Onsager's bound with moving nuclei: four of charge 1 and mass 1/2, with five of charge −1

In the 3D continuum and in atomic units, four particles of mass 1/2 and charge 1 and five of mass 1 and charge −1 interact by Coulomb forces alone. No exchange symmetry is imposed. Bound E, the bottom of the spectrum at zero total momentum.

Final and intermediate bounds are rounded outwards (lower ones down, upper ones up), with their coefficients rounded in the safe direction. Gaps come from the printed bounds.

1. Equal shares. Drop the repulsions, and let each particle split its kinetic energy equally among its attractive pairs. Each of the 20 pairs is a hydrogen atom, ak² − 1/r ≥ −1/(4a), where k is conjugate to r and a = 1/5 + 1/8 = 0.325. So E ≥ −20/(4·0.325) = −200/13 ≥ −15.385.

2. Tuned shares. Write the momenta as Q/4 + uᵢ for the positive particles and −Q/5 + vⱼ for the negative ones, where Σ uᵢ = Σ vⱼ = 0. Let S = Σ uᵢ² and S′ = Σ vⱼ². The commutators of rᵢⱼ with uᵢ, −vⱼ and Q are 3/4, 4/5 and 1 times the canonical one. The kinetic energy is S + S′/2 + 0.35Q². Since (3/4)·0.596 + 0.8·0.471 + 0.1762 = 1, k = 0.596uᵢ − 0.471vⱼ + 0.1762Q is conjugate to rᵢⱼ, and Σ k² ≤ 1.7761S + 0.88737S′ + 0.62093Q². With a = 0.563, aΣ k² is at most the kinetic energy, term by term, so E ≥ −20/(4·0.563) = −5000/563 ≥ −8.881.

3. Onsager's argument. Split 1/r = w + s with s = δ/(e^(δr) − 1). At wavenumber cδ, w's Fourier transform is proportional to 1/c² − Σ 2n/(n² + c²)², which is positive (Mathieu). So Σ qᵢqⱼw ≥ 0 with i = j included, and w(0) = δ/2. The w terms of all pairs are at least −(4 + 5)δ/4. Of the s terms keep only the attractions, with the last step's a and Hulthén's ak² − s ≥ −(1 − aδ)²/(4a):
E ≥ −20(1 − 0.563δ)²/(4·0.563) − 9δ/4 ≥ −8.881 + 31δ/4 − 2.815δ². At δ = 1.4, E ≥ −3.549.

4. A trial state. Form four separate atoms, with one particle far away. In a product of e^(−ζr) about a nucleus, the recoil's cross terms vanish, and the reduced mass is 1/3.
With one particle attached, the energy 3ζ²/2 − ζ is −1/6 at ζ = 1/3.
So E ≤ −4·(1/6) = −2/3 ≤ −0.666.

Result: −3.549 ≤ E ≤ −0.666. Relative to the trial state's total binding, 0.666, the gaps are 2210% (equal shares), 1233% (tuned shares) and 433% (Onsager).

Second case. Four particles of mass 1 and charge 1 and five of mass 1 and charge −1 interact by Coulomb forces alone.

1. Equal shares. Each of the 20 pairs is a hydrogen atom, ak² − 1/r ≥ −1/(4a), where k is conjugate to r and a = 1/10 + 1/8 = 0.225. So E ≥ −20/(4·0.225) = −200/9 ≥ −22.223.

2. Tuned shares. The kinetic energy is S/2 + S′/2 + 0.225Q². Since (3/4)·0.505 + 0.8·0.565 + 0.16925 = 1, k = 0.505uᵢ − 0.565vⱼ + 0.16925Q is conjugate to rᵢⱼ, and Σ k² ≤ 1.2752S + 1.2769S′ + 0.57292Q². With a = 0.391, aΣ k² is at most the kinetic energy, term by term, so E ≥ −20/(4·0.391) = −5000/391 ≥ −12.788.

3. Onsager's argument. The w terms of all pairs are at least −(4 + 5)δ/4. Of the s terms keep only the attractions, with the last step's a and Hulthén's ak² − s ≥ −(1 − aδ)²/(4a):
E ≥ −20(1 − 0.391δ)²/(4·0.391) − 9δ/4 ≥ −12.788 + 31δ/4 − 1.955δ². At δ = 2, E ≥ −5.108.

4. A trial state. Form four separate atoms, with one particle far away. In a product of e^(−ζr) about a nucleus, the recoil's cross terms vanish, and the reduced mass is 1/2.
With one particle attached, the energy ζ² − ζ is −1/4 at ζ = 1/2.
So E ≤ −4·(1/4) = −1.

Result: −5.108 ≤ E ≤ −1. Relative to the trial state's total binding, 1, the gaps are 2122% (equal shares), 1179% (tuned shares) and 411% (Onsager).

Third case. Four particles of mass 4 and charge 1 and five of mass 1 and charge −1 interact by Coulomb forces alone.

1. Equal shares. Each of the 20 pairs is a hydrogen atom, ak² − 1/r ≥ −1/(4a), where k is conjugate to r and a = 1/40 + 1/8 = 0.15. So E ≥ −20/(4·0.15) = −100/3 ≥ −33.334.

2. Tuned shares. The kinetic energy is S/8 + S′/2 + 0.13125Q². Since (3/4)·0.328 + 0.8·0.733 + 0.1676 = 1, k = 0.328uᵢ − 0.733vⱼ + 0.1676Q is conjugate to rᵢⱼ, and Σ k² ≤ 0.53792S + 2.1492S′ + 0.56180Q². With a = 0.232, aΣ k² is at most the kinetic energy, term by term, so E ≥ −20/(4·0.232) = −625/29 ≥ −21.552.

3. Onsager's argument. The w terms of all pairs are at least −(4 + 5)δ/4. Of the s terms keep only the attractions, with the last step's a and Hulthén's ak² − s ≥ −(1 − aδ)²/(4a):
E ≥ −20(1 − 0.232δ)²/(4·0.232) − 9δ/4 ≥ −21.552 + 31δ/4 − 1.16δ². At δ = 3.3, E ≥ −8.610.

4. A trial state. Form four separate atoms, with one particle far away. In a product of e^(−ζr) about a nucleus, the recoil's cross terms vanish, and the reduced mass is 0.8.
With one particle attached, the energy 5ζ²/8 − ζ is −0.4 at ζ = 0.8.
So E ≤ −4·0.4 = −1.6.

Result: −8.610 ≤ E ≤ −1.6. Relative to the trial state's total binding, 1.6, the gaps are 1983% (equal shares), 1247% (tuned shares) and 438% (Onsager).

Fourth case. Four particles of mass 10 and charge 1 and five of mass 1 and charge −1 interact by Coulomb forces alone.

1. Equal shares. Each of the 20 pairs is a hydrogen atom, ak² − 1/r ≥ −1/(4a), where k is conjugate to r and a = 1/100 + 1/8 = 0.135. So E ≥ −20/(4·0.135) = −1000/27 ≥ −37.038.

2. Tuned shares. The kinetic energy is S/20 + S′/2 + 9Q²/80. Since (3/4)·0.231 + 0.8·0.817 + 0.17315 = 1, k = 0.231uᵢ − 0.817vⱼ + 0.17315Q is conjugate to rᵢⱼ, and Σ k² ≤ 0.26681S + 2.6700S′ + 0.59962Q². With a = 0.187, aΣ k² is at most the kinetic energy, term by term, so E ≥ −20/(4·0.187) = −5000/187 ≥ −26.738.

3. Onsager's argument. The w terms of all pairs are at least −(4 + 5)δ/4. Of the s terms keep only the attractions, with the last step's a and Hulthén's ak² − s ≥ −(1 − aδ)²/(4a):
E ≥ −20(1 − 0.187δ)²/(4·0.187) − 9δ/4 ≥ −26.738 + 31δ/4 − 0.935δ². At δ = 4.1, E ≥ −10.681.

4. A trial state. Form four separate atoms, with one particle far away. In a product of e^(−ζr) about a nucleus, the recoil's cross terms vanish, and the reduced mass is 10/11.
With one particle attached, the energy 0.55ζ² − ζ is −5/11 at ζ = 10/11.
So E ≤ −4·(5/11) = −20/11 ≤ −1.818.

Result: −10.681 ≤ E ≤ −1.818. Relative to the trial state's total binding, 1.818, the gaps are 1937% (equal shares), 1371% (tuned shares) and 488% (Onsager).